Barta's bound for the XY model on a 9-site fragment of the simple cubic lattice

For 9 spins 1/2, H = Σ (SᵢˣSⱼˣ + SᵢʸSⱼʸ) over 11 bonds: 1–3, 2–3, 2–4, 3–5, 3–6, 4–5, 4–8, 5–9, 6–7, 6–9, 8–9. Bound the lowest energy E with total Sᶻ = 1/2, and the step from E to the lowest energy with Sᶻ = 3/2.

Bounds are rounded outwards (lower ones down, upper ones up) unless marked “about”, and the stars' minima are rounded down. Errors and the step's range come from the printed bounds.

Rotating the sublattice {3,4,7,9} by π about z (Marshall) makes every exchange element −1/2, so E ≥ min Hψ/ψ for any ψ > 0 on the 126 configurations with 4 spins down. If a counts antiparallel bonds, ψ = 1 has Hψ/ψ = −0.5a. As a is at most 11 and averages 11×2×4×5/(9×8) = 55/9, −5.5 ≤ E ≤ −3.055.

Take ψ = tᵃ with t = 1.14. Exchanging an antiparallel bond's spins adds −½t^(the change in a) to the diagonal energy. The worst configuration at each a:
a | configurations | down spins of the worst | Hψ/ψ
11 | 1 | {3,4,7,9} | −½(t⁻² + 4t⁻³ + 4t⁻⁴ + 2t⁻⁵) ≥ −3.439
10 | 1 | {2,5,6,8} | −½(2t⁻² + 5t⁻³ + 3t⁻⁴) ≥ −3.346
9 | 4 | {3,4,6,9} | −½(t² + 2t⁻¹ + 2t⁻² + 3t⁻³ + t⁻⁴) ≥ −3.605
8 | 14 | {3,4,6,8} | −½(t + 3 + 3t⁻¹ + t⁻²) ≥ −3.771
7 | 28 | {2,3,6,8} | −½(t³ + 2t + 2 + 2t⁻¹) ≥ −3.758
6 | 33 | {2,3,6,9} | −½(t³ + t² + 3t + 1) ≥ −3.601
5 | 30 | {3,5,6,9} | −½(t⁴ + t³ + 2t² + t) ≥ −3.455
4 | 12 | {2,4,7,8} | −½(2t⁴ + t³ + t²) ≥ −3.080
3 | 3 | {4,5,8,9} | −½(t⁵ + t⁴ + t³) ≥ −2.548
So E ≥ −3.771. Raising t worsens the row a = 7, and lowering it a = 8. Numerically, those values of a hold 28% and 22% of the true state's weight.

For comparison, a star of d bonds with Sᶻ = m has its lowest level at −Δ/4 − ½√((d+1)²/4 + (Δ² − 1)m²) if |m| ≤ (d − 1)/2, where Δ = 0 is the zz coupling. Its polarized states, at Δd/4, lie higher. H is the sum of the stars of 1, 3 and 4 bonds around {3,4,7,9}, with the minima −2/4, −4/4 and −½√(2.5² − 1×0.5²), so E ≥ −0.5 − 2×1 − 1.225 = −3.725.

The eigenvector certifies −3.29714 ≤ E ≤ −3.29713. Barta's and Rayleigh's bounds, each optimized, with parameters counted after symmetry and errors relative to that upper end:
  tᵃ (1 parameter): −3.766 (14%) and −3.243 (1.6%)
  a factor per bond and site (19 parameters): −3.554 (7.8%) and −3.277 (0.61%)
  + pairs at distance 2 (33 parameters): −3.375 (2.4%) and −3.2929 (0.13%)
  + all pairs (35 parameters): −3.363 (2.0%) and −3.2941 (0.092%)
Rayleigh's best t is about 1.180, and at its unrounded value Barta's bound is about −3.85.

With 3 spins down, such functions give [−3.062, −3.011]. So by them alone the step lies between −3.062 + 3.2941 = 0.2321 and −3.011 + 3.363 = 0.352. That sector's eigenvector certifies [−3.01263, −3.01262], and the two eigenvectors narrow the difference to [0.2845, 0.28452].